Slowest relaxation of a stirred mixture of 3 species

N particles react by
2A ⇌ 2B, k = 4 forward, 1 back
A + C ⇌ B + C, k = 2 forward, 1 back
at rates k·nn′/N, or k·n(n − 1)/N for like reactants. Bound the master equation's least nonzero decay rate Δ, over all compositions, as N → ∞.

All bounds are rounded outwards (lower ones down, upper ones up). The percentage width comes from the printed bounds.

Write dp/dt = −Hp/N. Detailed balance holds at A:B:C = 1:2:1, so H is similar to a sum of positive terms hᵢⱼ, one for each pair of particles. It conserves n(C). Two particles: H = [[8,−2], [−8,2]] on AA,BB; H = [[2,−1], [−2,1]] on AC,BC; and H = 0 on any other pair. So a pair term has norm 10.

Upper bounds. The fractions obey a′ = −8a² − 2ac + 2b² + bc, b′ = 8a² + 2ac − 2b² − bc, c′ = 0. Near an equilibrium, linear observables are eigenfunctions up to an error of order 1/√N, so each nonzero eigenvalue x of the linearized dynamics is at least Δ. Among the species present, its matrix is minus the Jacobian. For absent species it is instead minus the rate matrix of one such particle in that background, which counts as lost when a reaction leaves two of them. A search for equilibria with low x gave these examples. By composition A:B:C,
0:0:1 has [[2,−1,0], [−2,1,0], [0,0,0]], x²(x − 3) = 0, so Δ ≤ 3.
1:2:0 has [[16,−8,0], [−16,8,0], [0,0,0]]/3, x²(x − 8) = 0, so Δ ≤ 8.
1:2:6 has [[28,−14,0], [−28,14,0], [0,0,0]]/9, x²(3x − 14) = 0, so Δ ≤ 14/3.
1:2:1 has [[18,−9,0], [−18,9,0], [0,0,0]]/4, x²(4x − 27) = 0, so Δ ≤ 27/4.
1:2:2 has [[4,−2,0], [−4,2,0], [0,0,0]], x²(x − 6) = 0, so Δ ≤ 6.

Lower bounds. H² sums products of pair terms that coincide (≥ 0), share one particle (T) or are disjoint (R ≥ 0). If T + tR ≥ κH for n particles and some fixed t, averaging over the n-subsets of N particles gives T + tR(n − 3)/(N − 3) ≥ κH(N − 2)/(n − 2). For large N the left side is at most H², so Δ ≥ κ/(n − 2). For n = 3, κ is the least generalized eigenvalue away from the zero mode. On the classes of connected states on which H acts:
AAA,ABB: H = [[24,−2], [−24,2]], T = [[384,−32], [−384,32]], κ = 16
AAB,BBB: H = [[8,−6], [−8,6]], T = [[32,−24], [−32,24]], κ = 4
AAC,ABC,BBC: H = [[12,−1,−2], [−4,3,−2], [−8,−2,4]], T = [[72,−8,−10], [−32,8,0], [−40,0,10]], 4κ² − 31κ + 40 = 0, κ = (31 − √321)/8
ACC,BCC: H = [[4,−2], [−4,2]], T = [[12,−6], [−12,6]], κ = 3
So Δ ≥ 1.63.
For n = 4, t = 1, κ is the least generalized eigenvalue away from the zero mode. On the classes of connected states on which H acts:
AAAA,AABB,BBBB: H = [[48,−2,0], [−48,10,−12], [0,−8,12]], T + R = [[1920,−96,24], [−2304,192,−144], [384,−96,120]], κ² − 50κ + 384 = 0, κ = 25 − √241
AAAB,ABBB: H = [[24,−6], [−24,6]], T + R = [[480,−120], [−480,120]], κ = 20
AAAC,AABC,ABBC,BBBC: H = [[30,−1,−2,0], [−6,13,−2,−6], [−24,−4,6,−3], [0,−8,−2,9]], T + R = [[696,−32,−50,12], [−192,136,−8,−66], [−600,−16,66,−12], [96,−88,−8,66]], 4κ³ − 151κ² + 1514κ − 4064 = 0, κ = 4.364
AACC,ABCC,BBCC: H = [[16,−2,−2], [−8,6,−4], [−8,−4,6]], T + R = [[184,−30,−16], [−120,50,−20], [−64,−20,36]], 5κ² − 89κ + 350 = 0, κ = (89 − √921)/10
ACCC,BCCC: H = [[6,−3], [−6,3]], T + R = [[36,−18], [−36,18]], κ = 6
So Δ ≥ 2.18.

Lower bounds on Δ as n grows. Knabe's version uses only the n-particle gap ε and the pair term's norm, and the other columns are κ/(n − 2):
n | largest matrix | gap ε of H ≥ | Knabe (ε − 10)/(n − 2) | t = 0 | t = 1 | t = 100 | seconds
3 | 3 | 5.227 | none | 1.63 | 1.63 | 1.63 | 0.03
4 | 4 | 7.803 | none | 1.98 | 2.18 | 2.58 | 0.04
5 | 5 | 10.48 | 4/25 | 2.18 | 2.41 | 2.65 | 0.05
7 | 7 | 15.84 | 1.168 | 2.28 | 2.55 | 2.66 | 0.06
10 | 10 | 23.86 | 1.7325 | 2.35 | 2.60 | 2.66 | 0.07
15 | 15 | 37.2 | 2.09 | 2.40 | 2.62 | 2.66 | 0.1
25 | 25 | 63.88 | 2.34 | 2.44 | 2.64 | 2.66 | 0.2

So 2.66 ≤ Δ ≤ 3, a width of 11% of the upper bound. A worst state (uncertified) at n = 25, t = 100 has mean composition 32:64:4%, against 0:0:100% for the best equilibrium above.